Building a superpotential for a sum of two powers in four dimensions, one function at a time

In the continuum in four dimensions, H = −∇² + V(r) (ħ = 1, mass ½), with V(r) = r + 15√r. Bound the lowest level E with ℓ = 0 and with ℓ = 2 by factorizing H. Errors are relative to the kinetic energy.

Bounds are rounded outwards (lower ones down, upper ones up). Errors come from the printed numbers, unless stated otherwise.

For ℓ = 0 and any φ(r), let A = d/dr − 3/(2r) + φ. On reduced radial functions H = A†A + L, where L = V + φ′ + 3φ/r − φ², so E ≥ inf L (Barta), as A†A ≥ 0. If the solution of Au = 0 has a finite norm and energy, it gives the upper bound ⟨L⟩. Maximizing inf L is a convex problem. Of 33 candidate terms, each step adds the one that does best and can be rounded and proved in interval arithmetic, with near ties going to the shorter formula. A few of the others, picked by rank, are compared with it, using unrounded and uncertified optima. The tables give each step's bounds, L at a few radii, and the time to round and prove the lower bound. Errors are measured from the middle of the node count's interval.

1. Alone, r^(1/4) leaves an error of 21%. Using r/√(0.25 + r²) instead would make it about the same, and using r e^(−r) instead would make it 1.3 times as large. With φ = 2r^(1/4), L = 6.5/r^(3/4) + 11√r + r ≥ 18.32, tightest at r ≈ 0.80. Here u = r^(3/2) exp(−1.6r^(5/4)).
2. Adding r/√(4 + r²) removes 93% of the error. That gain would be 88% as large with r/(4 + r²), 5.1% with e^(−r) and under 1% with 1/r. With φ = 0.8r^(1/4) + 2.9r/√(4 + r²), L = 2.6/r^(3/4) + 14.36√r + r + 11.6/√(4 + r²) − 4.64r^(5/4)/√(4 + r²) − 8.41r²/(4 + r²) − 2.9r²/(4 + r²)^(3/2) ≥ 19.109, tightest at r ≈ 0.60 and 1.4. Here u = r^(3/2) exp(−0.64r^(5/4) − 2.9√(4 + r²)).
3. Adding r e^(−2r) removes 67% of the error. That gain would be 78% as large with r/(0.04 + r²), 5.6% with 1/(0.5 + r) and under 1% with 1/r. With φ = 0.15r^(1/4) + 3.88r/√(4 + r²) + 1.424r e^(−2r), L = 0.4875/r^(3/4) + 14.9775√r + r + 15.52/√(4 + r²) − 1.164r^(5/4)/√(4 + r²) − 15.0544r²/(4 + r²) − 3.88r²/(4 + r²)^(3/2) + 5.696e^(−2r) − 2.848r e^(−2r) − 0.4272r^(5/4) e^(−2r) − 11.05024r²e^(−2r)/√(4 + r²) − 2.027776r²e^(−4r) ≥ 19.147, tightest at r ≈ 0.44 and 1.1.
4. Adding r e^(−0.25r²) removes 77% of the error. That gain would be 98% as large with √(0.2 + r). With φ = 0.08r^(1/4) + 4.26r/√(4 + r²) + 1.663r e^(−2r) − 0.1611r e^(−0.25r²), φ′ = 0.02/r^(3/4) + 17.04/(4 + r²)^(3/2) + 1.663(1 − 2r)e^(−2r) + 0.08055(r² − 2)e^(−0.25r²) and L ≥ 19.1614, tightest at r ≈ 0.16, 0.69 and 1.4.
5. Adding r/(4 + r²) removes 77% of the error. That gain would be 90% as large with r e^(−r²). With φ = 0.12r^(1/4) + 3.74r/√(4 + r²) + 1.4905r e^(−2r) − 0.469r e^(−0.25r²) + 2.2822r/(4 + r²), φ′ = 0.03/r^(3/4) + 14.96/(4 + r²)^(3/2) + 1.4905(1 − 2r)e^(−2r) + 0.2345(r² − 2)e^(−0.25r²) − 2.2822(2 + r)(r − 2)/(4 + r²)² and L ≥ 19.16473, tightest at r ≈ 0.35, 0.84 and 1.5.

A validated node count gives 19.16571174 < E < 19.16571175, with a kinetic energy near 4.02.
step | lower | error | upper | error | L(0.2) | L(0.55) | L(0.9) | L(1.3) | L(2) | time
1 | 18.32 | 21% | 19.28 | 2.8% | 26.85 | 18.89 | 18.37 | 19.18 | 21.42 | 10 ms
2 | 19.109 | 1.4% | 19.1671 | 0.035% | 20.681 | 19.114 | 19.133 | 19.112 | 19.336 | 80 ms
3 | 19.147 | 0.47% | 19.16628 | 0.014% | 19.218 | 19.150 | 19.151 | 19.156 | 19.459 | 0.1 s
4 | 19.1614 | 0.11% | 19.165743 | 0.00078% | 19.1658 | 19.1639 | 19.1636 | 19.1623 | 19.2195 | 0.2 s
5 | 19.16473 | 0.024% | 19.1657174 | 0.00014% | 19.1819 | 19.16505 | 19.16475 | 19.16491 | 19.17516 | 0.3 s

Refitting without one term multiplies the final unrounded error by 120 (r^(1/4)), 34 (r/√(4 + r²)), 26 (r e^(−2r)), 6.4 (r e^(−0.25r²)) and 4.3 (r/(4 + r²)). At step 5 the dual optimum (uncertified), the lowest-energy distribution that these terms can't rule out, puts probabilities 0.14, 0.65 and 0.21 at r ≈ 0.351, 0.853 and 1.57. Its ⟨r⟩ ≈ 0.933 and ⟨V⟩ ≈ 15.1 compare with the true 0.935 and 15.1.

For ℓ = 2, L = V + φ′ + 7φ/r − φ².

1. Alone, r^(1/4) leaves an error of 10%. Using r e^(−0.5r) instead would make it 1.1 times as large, and using √(5 + r) instead would make it 1.4 times as large. With φ = 2r^(1/4), L = 14.5/r^(3/4) + 11√r + r ≥ 25.66, tightest at r ≈ 1.5. Here u = r^(7/2) exp(−1.6r^(5/4)).
2. Adding r/(25 + r²) removes 96% of the error. That gain would be 98% as large with r e^(−0.04r²). With φ = 0.76r^(1/4) + 25.32r/(25 + r²), L = 5.51/r^(3/4) + 14.4224√r + r + 202.56/(25 + r²) − 38.4864r^(5/4)/(25 + r²) − 691.7424r²/(25 + r²)² ≥ 26.21, tightest at r ≈ 1.1 and 2.0. Here u = r^(7/2) (25 + r²)^(−12.66) exp(−0.608r^(5/4)).
3. Adding r e^(−4r²) removes 33% of the error. That gain would be 90% as large with √r. With φ = 0.75r^(1/4) + 25.45r/(25 + r²) − 0.43r e^(−4r²), L = 5.4375/r^(3/4) + 14.4375√r + r + 203.6/(25 + r²) − 38.175r^(5/4)/(25 + r²) − 698.6025r²/(25 + r²)² − 3.44e^(−4r²) + 0.645r^(5/4) e^(−4r²) + 3.44r²e^(−4r²) + 21.887r²e^(−4r²)/(25 + r²) − 0.1849r²e^(−8r²) ≥ 26.217, tightest at r ≈ 1.2 and 2.0.

A validated node count gives 26.231111 < E < 26.231112, with a kinetic energy near 5.57.
step | lower | error | upper | error | L(0.6) | L(1.2) | L(1.6) | L(2.1) | L(3) | time
1 | 25.66 | 10% | 26.323 | 1.6% | 30.39 | 25.90 | 25.71 | 26.35 | 28.41 | 10 ms
2 | 26.21 | 0.38% | 26.23155 | 0.0079% | 26.653 | 26.213 | 26.222 | 26.211 | 26.500 | 50 ms
3 | 26.217 | 0.25% | 26.23149 | 0.0068% | 26.231 | 26.217 | 26.225 | 26.218 | 26.508 | 0.1 s

At step 2 the dual optimum (uncertified), the lowest-energy distribution that these terms can't rule out, puts probabilities 0.45 and 0.55 at r ≈ 1.14 and 2.05. Its ⟨r⟩ ≈ 1.64 and ⟨V⟩ ≈ 20.7 compare with the true 1.64 and 20.7.

These factorizations alone put the excitation energy between 7.051 and 7.067.